Three-index conditions on a few orbitals: BeBH with Be–B at 2.3 Å, (4e, 7o)

The model geometry is Cs, with these bond lengths in Å: Be–B 1.92; B–H 1.22. Angle: H–B–Be 121°. From there Be–B is set to 2.3 Å, the pieces moving rigidly. H is the Coulomb Hamiltonian of 4 electrons in the 7 natural orbitals of a ¹A′ CASSCF/6-31G solution, with 3 inner orbitals (3 a′) kept full. This finite model is defined by its integrals in double precision, and its lower bounds say nothing about the continuum.

Orbitals (Cs labels; main atomic weights):
1 (a′): σ(Be–B); B 2s 43%, Be 2s 30%
2 (a′): σ*(Be–B); Be 2s 49%, B 2p 23%
3 (a′): σ(Be–B); B 2p 56%, Be 2p 31%
4 (a″): π(Be–B); B 2p 59%, Be 2p 41%
5 (a′): Be 2p
6 (a″): π*(Be–B); Be 2p 59%, B 2p 41%
7 (a′): σ*(Be–B); Be 2p 59%, B 2p 24%

The determinant Φ with occupations |2200000⟩ lies at −39.6729 hartree. E is H's lowest singlet eigenvalue, in millihartree (mEh) from there, and −E will be called the correlation energy. On which orbitals must T1 and T2′ be imposed to mend the DQG lower bound?

Energy bounds are rounded outwards (lower ones down, upper ones up). The gaps and percentages that follow come from the printed numbers.

⟨H⟩ is linear in the one- and two-electron density matrices (the moments), so its minimum under conditions that every state obeys is a lower bound, here certified in interval arithmetic. The minimizing moments are called the optimum. With annihilators a, occupations n = a†a and their total N, ⟨B†B⟩ ≥ 0 for any linear combination B of monomials aa (D), a†a† (Q) or a†a (G). For aaa (T1) or a†aa (T2), the three-electron terms cancel in ⟨B†B + BB†⟩ ≥ 0. T2′ is ⟨B†B + CC†⟩ ≥ 0, where C is of type a†aa and B adds single annihilators to it. The moments are spin-invariant, and obey the sum rules ⟨X(N − 4)⟩ = ⟨XS_z⟩ = 0 for X = 1 or a†a.

Full CI (106 ¹A′ functions) gives a state Ψ with the leading weights |2200000⟩ 0.781, |2020000⟩ 0.134, |1101010⟩ 0.018, |2002000⟩ 0.011, |2000200⟩ 0.0094, |1110001⟩ 0.0082 and occupations 1.920, 1.629, 0.293, 0.061, 0.041, 0.032, 0.024. Ψ proves E ≤ −90.018 and is numerically exact, so a lower bound's gap to that is its own slack. DQG gives E ≥ −97.49 in 0.2 s, a gap of 7.472 mEh, or 8.3% of the correlation energy.

Restricted to k orbitals, T1 and T2′ are matrices with one row for each operator, or k(2k² − k + 1) spin-adapted rows. The DQG optimum, with (uncertified) occupations 1.898, 1.613, 0.293, 0.082, 0.046, 0.037, 0.031, violates them by over 10⁻⁵ on 3 of the 21 pairs, 24 of the 35 triples and 35 of the 35 quadruples of orbitals. An eigenvalue is the least value of a condition's mean square over B with coefficients of norm 1. Each line below adds the conditions on one of the most violated sets to DQG, or on all sets of a size at once, as separate matrices.
orbitals | rows | lowest eigenvalue | E ≥ | DQG gap closed
{3,4} | 14 | −0.0033 | −97.48 | 0.1%
{1,3} | 14 | −0.0020 | −97.46 | 0.4%
{1,2,3} | 48 | −0.0081 | −97.28 | 2.8%
{3,4,5} | 48 | −0.0050 | −97.46 | 0.4%
{3,4,6} | 48 | −0.0046 | −97.46 | 0.4%
{1,2,3,7} | 116 | −0.013 | −95.90 | 21%
{1,2,3,5} | 116 | −0.012 | −96.84 | 8.7%
{1,2,3,4} | 116 | −0.010 | −97.20 | 3.9%
{1,2,3,6} | 116 | −0.0084 | −97.26 | 3.1%
all pairs | 294 | – | −97.38 | 1.5%
all triples | 1680 | – | −97.00 | 6.6%
all quadruples | 4060 | – | −95.34 | 29%

Now grow the best of those quadruples, 1 [σ(Be–B)], 2 [σ*(Be–B)], 3 [σ(Be–B)] and 7 [σ*(Be–B)], by adding each time the orbital that exposes the lowest eigenvalue. The DQG optimum violates T2′ on the set. Take B₁ = a†₁↓a₃↑a₁↑ and B₂ = a†₃↓a₃↑a₁↑ (braces are anticommutators).
rounded mean of | Ψ | DQG
{B₁†, B₁} = n₁↑(1−n₁↓)n₃↑ + (1−n₁↑)n₁↓(1−n₃↑) = n₁↓ − n₁↑n₁↓ + n₁↑n₃↑ − n₁↓n₃↑ | 0.0141 | 0.0070
{B₂†, B₂} = n₁↑n₃↑(1−n₃↓) + (1−n₁↑)(1−n₃↑)n₃↓ | 0.0020 | 0.0026
{B₁†, B₂} = −[n₁↑n₃↑ − (1−n₁↑)(1−n₃↑)]a†₃↓a₁↓ = (1 − n₁↑ − n₃↑)a†₃↓a₁↓ | 0.0000 | 0.0064
In the last column the cross term's size exceeds the Cauchy–Schwarz limit √(0.0070×0.0026) = 0.0043. For B = B₁ − B₂, ⟨B†B + BB†⟩ = 0.0070 + 0.0026 − 2×0.0064 = −0.0032, against 0.0161 in Ψ. With 116 rows on {1,2,3,7} (0.3 s), E ≥ −95.90: 21% of the DQG gap is closed.

Adding orbital 4, 5 or 6 would expose an eigenvalue of −0.0068, −0.0086 or −0.0012, so 5 [Be 2p] is next. The previous optimum violates T2′ on the enlarged set. Take B₁ = a†₁↓a₅↑a₃↑, B₂ = a†₅↓a₅↑a₂↑ and B₃ = a†₅↓a₅↑a₃↑.
rounded mean of | Ψ | optimum
{B₁†, B₁} = (1−n₁↓)n₃↑n₅↑ + n₁↓(1−n₃↑)(1−n₅↑) = n₁↓ − n₁↓n₃↑ − n₁↓n₅↑ + n₃↑n₅↑ | 0.80622 | 0.80079
{B₂†, B₂} = n₂↑n₅↑(1−n₅↓) + (1−n₂↑)(1−n₅↑)n₅↓ | 0.00177 | 0.00153
{B₃†, B₃} = n₃↑n₅↑(1−n₅↓) + (1−n₃↑)(1−n₅↑)n₅↓ | 0.00031 | 0.00048
{B₁†, B₂} = [n₅↑ + (1−n₅↑)]a†₃↑a†₅↓a₂↑a₁↓ = a†₃↑a†₅↓a₂↑a₁↓ | −0.02381 | −0.02704
{B₁†, B₃} = −[n₃↑n₅↑ − (1−n₃↑)(1−n₅↑)]a†₅↓a₁↓ = (1 − n₃↑ − n₅↑)a†₅↓a₁↓ | 0.00097 | 0.00294
{B₂†, B₃} = [n₅↑(1−n₅↓) − (1−n₅↑)n₅↓]a†₂↑a₃↑ = (n₅↑ − n₅↓)a†₂↑a₃↑ | 0.00010 | 0.00103
For B = B₁ + 16B₂ − 17B₃, the last column gives ⟨B†B + BB†⟩ = 0.80079 + 256×0.00153 + 289×0.00048 − 32×0.02704 − 34×0.00294 − 544×0.00103 = −0.19437, against 0.49963 in Ψ. With 230 rows on {1,2,3,5,7} (0.5 s), E ≥ −94.41: 41% of the DQG gap is closed.

Adding orbital 4 or 6 would expose an eigenvalue of −0.0068 or −0.0016, so 4 [π(Be–B)] is next. With 402 rows on {1,2,3,4,5,7} (0.7 s), E ≥ −93.79: 50% of the DQG gap is closed.

Orbital 6 [π*(Be–B)] comes last. The previous optimum violates T2′ on the enlarged set. Take B₁ = a†₄↓a₇↓a₆↑ and B₂ = a†₆↓a₇↓a₄↑.
rounded mean of | Ψ | optimum
{B₁†, B₁} = (1−n₄↓)n₆↑n₇↓ + n₄↓(1−n₆↑)(1−n₇↓) = n₄↓ − n₄↓n₆↑ − n₄↓n₇↓ + n₆↑n₇↓ | 0.02009 | 0.02429
{B₂†, B₂} = n₄↑(1−n₆↓)n₇↓ + (1−n₄↑)n₆↓(1−n₇↓) | 0.00579 | 0.00466
{B₁†, B₂} = −[n₇↓ + (1−n₇↓)]a†₆↑a†₆↓a₄↓a₄↑ = −a†₆↑a†₆↓a₄↓a₄↑ | −0.01021 | −0.01104
In the last column the cross term's size exceeds the Cauchy–Schwarz limit √(0.02429×0.00466) = 0.01064. For B = B₁ + 2B₂, ⟨B†B + BB†⟩ = 0.02429 + 4×0.00466 − 4×0.01104 = −0.00123, against 0.00241 in Ψ. With 644 rows on {1,2,3,4,5,6,7} (1.6 s), E ≥ −90.322: 96% of the DQG gap is closed, and 0.304 mEh (0.34% of the correlation energy) is left.

Leaving one orbital out loses part of the full gain, from DQG to T1 and T2′ on all orbitals:
orbital | occupation in Ψ | E ≥ | share of the full gain lost
1 [σ(Be–B)] | 1.920 | −96.49 | 86%
2 [σ*(Be–B)] | 1.629 | −96.61 | 88%
3 [σ(Be–B)] | 0.293 | −96.11 | 81%
4 [π(Be–B)] | 0.061 | −94.05 | 52%
5 [Be 2p] | 0.041 | −93.98 | 51%
6 [π*(Be–B)] | 0.032 | −93.79 | 48%
7 [σ*(Be–B)] | 0.024 | −94.69 | 61%

So 6 of the 7 orbitals, with 62% of the rows, bring 52% of what all 7 gain.